At which order in the interaction does each density-matrix bound fail? The borylmethyl cation (H₂BCH₂⁺), (6e, 8o)

The model geometry is C2v, with these bond lengths in Å: B–C 1.48; C–H1, C–H2 1.10; B–H3, B–H4 1.21. Angles: H1–C–B 123°, H3–B–C 120°. Dihedral: H1–C–B–H3 90°. H is the Coulomb Hamiltonian of 6 electrons in the 8 active orbitals of a ¹A₁ CASSCF/cc-pVDZ solution, with 4 inner orbitals (3 a₁, 1 b₁) kept full. The orbitals listed are the canonical Hartree–Fock orbitals of this H. This finite model is defined by its integrals in double precision, and its lower bounds say nothing about the continuum.

Orbitals (C2v labels; main atomic weights):
1 (a₁): σ(B–C); C 2p 35%, B 2s 31%, C 2s 15%
2 (a₁): σ(B–C, B–H); H3/H4 1s 38%, B 2p 34%
3 (b₂): σ(B–H); B 2p 54%, H3/H4 1s 38%
4 (b₂): nonbonding; C 2p 69%, H3/H4 1s 17%, non-valence 13%
5 (b₁): B 2p
6 (a₁): σ*(B–H); H3/H4 1s 49%, B 2s 24%
7 (a₁): σ*(B–C); B 2p 30%, B 2s 29%, C 2p 17%
8 (b₂): σ*(B–H); H3/H4 1s 44%, B 2p 39%

The determinant Φ with occupations |22200000⟩ lies at −64.5151 hartree. E is H's lowest singlet eigenvalue, in millihartree (mEh) from there, and −E will be called the correlation energy. Now let F be Φ's Fock operator and H(λ) = F + λ(H − F), with integrals again in double precision. E(λ) is its lowest singlet eigenvalue minus ⟨Φ|H(λ)|Φ⟩. How do the lower bounds on E(λ)/λ² depend on λ?

Energy bounds are rounded outwards (lower ones down, upper ones up). The gaps and percentages that follow come from the printed numbers.

⟨H⟩ is linear in the one- and two-electron density matrices (the moments), so its minimum under conditions that every state obeys is a lower bound, here certified in interval arithmetic. The minimizing moments are called the optimum. With annihilators a, occupations n = a†a and their total N, ⟨B†B⟩ ≥ 0 for any linear combination B of monomials aa (D), a†a† (Q) or a†a (G). For aaa (T1) or a†aa (T2), the three-electron terms cancel in ⟨B†B + BB†⟩ ≥ 0. The moments are spin-invariant, and obey the sum rules ⟨X(N − 6)⟩ = ⟨XS_z⟩ = 0 for X = 1 or a†a.

The orbital energies are −1062, −810, −747, −110, 72, 416, 499, 544 mEh. As λ → 0, E/λ² tends to the MP2 energy. In it, moving electrons i,j → a,b gives −c(x² + y² − xy)/Δ, with the repulsion integrals x = (i,a|j,b) and y = (i,b|j,a), the rise Δ in orbital energies, and c = 1, 2 or 4 orderings of the indices. The largest terms are:
2,3 → 6,8: (2,6|3,8) = −62 and (2,8|3,6) = −42, so −4×(62² + 42² − 62×42)/2517 = −4.8
2,3 → 4,7: (2,4|3,7) = −4 and (2,7|3,4) = −46, so −4×(4² + 46² − 4×46)/1946 = −4.0
3,3 → 4,4: (3,4|3,4) = 69, so −69²/1274 = −3.7
1,1 → 7,7: (1,7|1,7) = 107, so −107²/3122 = −3.7
2,2 → 6,6: (2,6|2,6) = 91, so −91²/2452 = −3.4
3,3 → 8,8: (3,8|3,8) = 88, so −88²/2582 = −3.0
2,3 → 4,6: (2,4|3,6) = 37 and (2,6|3,4) = 8, so −4×(37² + 8² − 37×8)/1863 = −2.4
From unrounded integrals, all terms add up to −44.97 (uncertified).

Bounds on E/λ², from above by the numerically exact full-CI state Ψ, with each gap as a share of that correlation energy. Pauli caps each spin orbital at one electron, and – was not solved. At λ = 2, the lowest state is no longer one that resembles Φ.
λ | weight of Φ | upper | D+Pauli | DQ | DG | DQG | DQG+T1 | DQG+T1+T2
1/32 | 0.99998 | −45.35 | −31610 (69602%) | −152.5 (236%) | −54.27 (20%) | −52.23 (15%) | −48.63 (7.2%) | –
1/16 | 0.99992 | −45.74 | −16021 (34926%) | −153.0 (234%) | −54.79 (20%) | −52.69 (15%) | −49.03 (7.2%) | –
1/8 | 0.9996 | −46.5492 | −8226 (17572%) | −154.1 (231%) | −55.88 (20%) | −53.67 (15%) | −49.88 (7.2%) | −46.5505 (0.0028%)
1/4 | 0.9985 | −48.2873 | −4325 (8857%) | −157.1 (225%) | −58.27 (21%) | −55.82 (16%) | −51.75 (7.2%) | −48.2932 (0.012%)
1/2 | 0.9928 | −52.3400 | −2370 (4428%) | −166.0 (217%) | −63.96 (22%) | −60.98 (17%) | −56.29 (7.5%) | −52.3733 (0.064%)
1 | 0.954 | −63.913 | −1411 (2108%) | −210.8 (230%) | −81.06 (27%) | −76.39 (20%) | −70.18 (9.8%) | −64.194 (0.44%)
2 | 0.000 | −135.45 | −885 (553%) | −668 (393%) | −182.8 (35%) | −177.1 (31%) | −161.4 (19%) | −148.22 (9.4%)
−1/2 | 0.9958 | −39.8934 | −2599 (6415%) | −151.3 (279%) | −47.56 (19%) | −46.25 (16%) | −43.40 (8.8%) | −39.9082 (0.037%)
−1 | 0.985 | −36.2664 | −1523 (4099%) | −168.2 (364%) | −43.72 (21%) | −42.78 (18%) | −40.15 (11%) | −36.3291 (0.17%)
seconds at λ = 1 | – | – | 0.05 | 0.07 | 0.1 | 0.1 | 0.3 | 2.0

If a gap in E goes as λᵖ, then doubling λ multiplies the gap in E/λ² by 2ᵖ⁻².
conditions | λ | p
D+Pauli | 1/32 to 1/16 | 2 + log₂(15975.26/31564.65) = 1.0
DQ | 1/32 to 1/16 | 2 + log₂(107.26/107.15) = 2.0
DG | 1/32 to 1/16 | 2 + log₂(9.05/8.92) = 2.0
DQG | 1/32 to 1/16 | 2 + log₂(6.95/6.88) = 2.0
DQG+T1 | 1/32 to 1/16 | 2 + log₂(3.29/3.28) = 2.0
DQG+T1+T2 | 1/4 to 1/2 | 2 + log₂(0.0333/0.0059) = 4.5
To judge by these couplings: D+Pauli fails already at first order; DQ, DG, DQG and DQG+T1 get the second-order (MP2) term wrong; DQG+T1+T2 has an error that falls much faster than λ².

An eigenvalue is the least value of a condition's mean square over B with coefficients of norm 1. These are uncertified, like the moments below (– if above −10⁻⁵).
λ | 1/8 | 1/4 | 1/2 | 1 | 2 | −1/2 | −1
G at the DQ optimum | −0.0041 | −0.017 | −0.075 | −0.39 | −1.7 | −0.056 | −0.20
T1 at the DQG optimum | −0.00005 | −0.00023 | −0.0012 | −0.0067 | −0.10 | −0.00060 | −0.0020
T2 at the DQG optimum | −0.00007 | −0.00031 | −0.0015 | −0.010 | −0.16 | −0.00078 | −0.0027

At λ = 1/4, the DQ optimum violates G, for example on orbitals 2 [σ(B–C, B–H)] and 3 [σ(B–H)]. Take B₁ = a†₂↑a₃↑ and B₂ = a†₃↓a₂↓.
rounded mean of | Ψ | DQ
B₁†B₁ = (1−n₂↑)n₃↑ = n₃↑ − n₂↑n₃↑ | 0.0005 | 0.0000
B₂†B₂ = n₂↓(1−n₃↓) = n₂↓ − n₂↓n₃↓ | 0.0006 | −0.0003
B₁†B₂ = a†₃↑a₂↑a†₃↓a₂↓ = a†₃↑a†₃↓a₂↓a₂↑ | 0.0003 | 0.0016
The last column's −0.0003 for B₂ is already impossible, and the cross term makes it worse. For B = B₁ − B₂, ⟨B†B⟩ = 0.0000 − 0.0003 − 2×0.0016 = −0.0035, against 0.0005 in Ψ.

At λ = 1/4, the DQG optimum violates T1, for example on orbitals 1 [σ(B–C)], 2 [σ(B–C, B–H)], 3 [σ(B–H)], 4 [nonbonding] and 7 [σ*(B–C)]. Take B₁ = a₃↓a₂↑a₁↑ and B₂ = a₇↑a₄↓a₁↑ (braces are anticommutators).
rounded mean of | Ψ | DQG
{B₁†, B₁} = n₁↑n₂↑n₃↓ + (1−n₁↑)(1−n₂↑)(1−n₃↓) = 1 − n₁↑ − n₂↑ − n₃↓ + n₁↑n₂↑ + n₁↑n₃↓ + n₂↑n₃↓ | 0.99866 | 0.99892
{B₂†, B₂} = n₁↑n₄↓n₇↑ + (1−n₁↑)(1−n₄↓)(1−n₇↑) | 0.00011 | −0.00003
{B₁†, B₂} = [n₁↑ + (1−n₁↑)]a†₂↑a†₃↓a₇↑a₄↓ = a†₂↑a†₃↓a₇↑a₄↓ | −0.00622 | −0.00840
The last column's −0.00003 for B₂ is already impossible, and the cross term makes it worse. For B = B₁ + 69B₂, ⟨B†B + BB†⟩ = 0.99892 − 4761×0.00003 − 138×0.00840 = −0.30311, against 0.66401 in Ψ.

At λ = 1/4, the DQG optimum violates T2, for example on orbitals 1 [σ(B–C)], 3 [σ(B–H)] and 7 [σ*(B–C)]. Take B₁ = a†₁↓a₇↓a₃↑ and B₂ = a†₃↓a₇↓a₁↑.
rounded mean of | Ψ | DQG
{B₁†, B₁} = (1−n₁↓)n₃↑n₇↓ + n₁↓(1−n₃↑)(1−n₇↓) = n₁↓ − n₁↓n₃↑ − n₁↓n₇↓ + n₃↑n₇↓ | 0.00068 | 0.00065
{B₂†, B₂} = n₁↑(1−n₃↓)n₇↓ + (1−n₁↑)n₃↓(1−n₇↓) | 0.00022 | 0.00001
{B₁†, B₂} = −[n₇↓ + (1−n₇↓)]a†₃↑a†₃↓a₁↓a₁↑ = −a†₃↑a†₃↓a₁↓a₁↑ | −0.00017 | −0.00023
In the last column the cross term's size exceeds the Cauchy–Schwarz limit √(0.00065×0.00001) = 0.00008. For B = B₁ + 2B₂, ⟨B†B + BB†⟩ = 0.00065 + 4×0.00001 − 4×0.00023 = −0.00023, against 0.00088 in Ψ.

At λ = 2, the DQ optimum violates G, for example on orbitals 3 [σ(B–H)] and 4 [nonbonding]. Take B₁ = a†₄↓a₃↓ and B₂ = a†₃↑a₄↑.
rounded mean of | Ψ | DQ
B₁†B₁ = n₃↓(1−n₄↓) = n₃↓ − n₃↓n₄↓ | 0.261 | −0.013
B₂†B₂ = (1−n₃↑)n₄↑ = n₄↑ − n₃↑n₄↑ | 0.246 | −0.023
B₁†B₂ = a†₃↓a₄↓a†₃↑a₄↑ = a†₃↑a†₃↓a₄↓a₄↑ | −0.003 | −0.328
The last column's −0.023 for B₂ is already impossible, and the cross term makes it worse. For B = B₁ + B₂, ⟨B†B⟩ = −0.013 − 0.023 − 2×0.328 = −0.692, against 0.501 in Ψ.

At λ = −1, the DG optimum violates Q, for example on orbitals 2 [σ(B–C, B–H)], 3 [σ(B–H)], 4 [nonbonding] and 6 [σ*(B–H)]. Take B₁ = a†₆↑a†₆↓, B₂ = a†₄↑a†₄↓, B₃ = a†₃↑a†₃↓ and B₄ = a†₂↑a†₂↓.
rounded mean of | Ψ | DG
B₁†B₁ = (1−n₆↑)(1−n₆↓) = 1 − n₆↑ − n₆↓ + n₆↑n₆↓ | 0.9964 | 0.9964
B₂†B₂ = (1−n₄↑)(1−n₄↓) = 1 − n₄↑ − n₄↓ + n₄↑n₄↓ | 0.9923 | 0.9920
B₃†B₃ = (1−n₃↑)(1−n₃↓) = 1 − n₃↑ − n₃↓ + n₃↑n₃↓ | 0.0042 | 0.0043
B₄†B₄ = (1−n₂↑)(1−n₂↓) = 1 − n₂↑ − n₂↓ + n₂↑n₂↓ | 0.0031 | 0.0028
B₁†B₂ = a₆↓a₆↑a†₄↑a†₄↓ = a†₄↑a†₄↓a₆↓a₆↑ | 0.0022 | 0.0028
B₁†B₃ = a₆↓a₆↑a†₃↑a†₃↓ = a†₃↑a†₃↓a₆↓a₆↑ | 0.0224 | 0.0270
B₁†B₄ = a₆↓a₆↑a†₂↑a†₂↓ = a†₂↑a†₂↓a₆↓a₆↑ | 0.0286 | 0.0336
B₂†B₃ = a₄↓a₄↑a†₃↑a†₃↓ = a†₃↑a†₃↓a₄↓a₄↑ | 0.0507 | 0.0587
B₂†B₄ = a₄↓a₄↑a†₂↑a†₂↓ = a†₂↑a†₂↓a₄↓a₄↑ | 0.0337 | 0.0393
B₃†B₄ = a₃↓a₃↑a†₂↑a†₂↓ = a†₂↑a†₂↓a₃↓a₃↑ | 0.0032 | 0.0018
For B = B₁ + B₂ − 11B₃ − 11B₄, the last column gives ⟨B†B⟩ = 0.9964 + 0.9920 + 121×0.0043 + 121×0.0028 + 2×0.0028 − 22×0.0270 − 22×0.0336 − 22×0.0587 − 22×0.0393 + 242×0.0018 = −0.2005, against 0.6720 in Ψ.

The DQ gap is 8.6 times the DG gap with repulsion (λ = 1), and 18 times it with attraction (λ = −1).